An electron and a repulsive charge in a half disc: Temple and Lehmann bounds

In effective atomic units, H = −½∇² + 1/r acts in the 2D continuum region r < 8, 0 < φ < π, with ψ = 0 at r = 8 and ψ = 0 on the flat part of the boundary. Enclose E, the lowest level with the angular factor sin φ. Levels are counted within that sector.

Bounds, including intermediate ones, are rounded outwards (lower ones down, upper ones up). Gaps and percentages come from the printed numbers.

If E < ρ ≤ E₂, the second level, then (H − E)(H − ρ) ≥ 0. That gives Temple's E ≥ ⟨H⟩ − variance/(ρ − ⟨H⟩) whenever ⟨H⟩ < ρ. Since 1/r ≥ 0.125, and the second level without it is at least 0.3845, E₂ ≥ 0.5095. Rounding down, take ρ = 0.5.

The angular factor is an eigenfunction of the angular Laplacian with eigenvalue −1. Put r = 8x and write the radial function as r f(x). On 0 < x < 1,
  Hf = [−x f″ − 3f′ + 16f]/(128x).
The measure is x³ dx, and f needs f(1) = 0. The first three basis functions are
  f₁ = 1 − x,  Hf₁ = (19/128)/x − 1/8
  f₂ = x − x²,  Hf₂ = −(3/128)/x + 3/16 − (1/8)x
  f₃ = x² − x³,  Hf₃ = −1/16 + (31/128)x − (1/8)x²
i, j | ⟨fᵢ, fⱼ⟩ | ⟨fᵢ, Hfⱼ⟩ | ⟨Hfᵢ, Hfⱼ⟩
1, 1 | 1/60 | 47/7680 | 251/98304
1, 2 | 1/105 | 5/1536 | 187/163840
2, 2 | 1/168 | 113/53760 | 407/491520
1, 3 | 1/168 | 53/26880 | 45/65536
2, 3 | 1/252 | 13/8960 | 895/1376256
3, 3 | 1/360 | 71/64512 | 2083/3440640

Alone, f₁ has ⟨H⟩ = 47/128 ≈ 0.3672 and variance 0.01837. Subtracting 0.01837/0.1328 ≈ 0.1383 gives E ≥ 0.228.
The 2×2 secular equation 3072ε² − 3416ε + 819 = 0 has roots 0.34978 and 0.76221 (rounded up), so E ≤ 0.34978. Lehmann's vector, which maximizes the Temple bound, is near
  f = f₁ + 2f₂ = 1 + x − 2x²,
  Hf = (13/128)/x + 1/4 − (1/4)x,
with ⟨H⟩ = 1481/4224 ≈ 0.3506 and variance 0.009826. Subtracting 0.009826/0.1494 ≈ 0.0658 gives E ≥ 0.2848.
The 3×3 secular equation 65536ε³ − 160768ε² + 113880ε − 22851 = 0 has roots 0.34526, 0.73636 and 1.3716 (rounded up), so E ≤ 0.34526. Lehmann's vector is near
  f = 3f₂ − 2f₃ = 3x − 5x² + 2x³,
  Hf = −(9/128)/x + 11/16 − (55/64)x + (1/4)x²,
with ⟨H⟩ = 953/2752 ≈ 0.34629 and variance 0.0014073. Subtracting 0.0014073/0.15371 ≈ 0.00916 gives E ≥ 0.33713.

More polynomials close the gap, which is given relative to Δ = E₂ − E ≈ 0.344:
functions | Ritz upper | Temple with Ritz's vector | Lehmann lower | gap/Δ | seconds
1 | 0.37 | 0.22 | 0.22 | 0.44 | 0.005
2 | 0.350 | 0.282 | 0.284 | 0.19 | 0.002
3 | 0.3453 | 0.3301 | 0.3377 | 0.022 | 0.003
4 | 0.34436 | 0.34341 | 0.34394 | 0.0012 | 0.004
6 | 0.34433563 | 0.34433391 | 0.34433494 | 2.0e-6 | 0.007
8 | 0.34433560883 | 0.34433560692 | 0.34433560784 | 2.9e-9 | 0.01

The lower bound that each floor gives, with three functions (the last is min Hψ/ψ for a polynomial with one node):
floor | ρ | Lehmann
potential's minimum | 0.5095 | 0.33830
local energy | 0.687 | 0.34353
At ρ = 0.5, raising the lower bound from 0.3377 to 0.34433560784 closes 87% of the 3-function gap.

The sector's lowest level of H + gr² is concave in g, with slope ⟨r²⟩. Local-energy bounds put it above 0.3470350 at g = 0.0001, above 0.3416286 at g = −0.0001 and below 0.3443357 at g = 0. The two chords give 26.993 ≤ ⟨r²⟩ ≤ 27.071.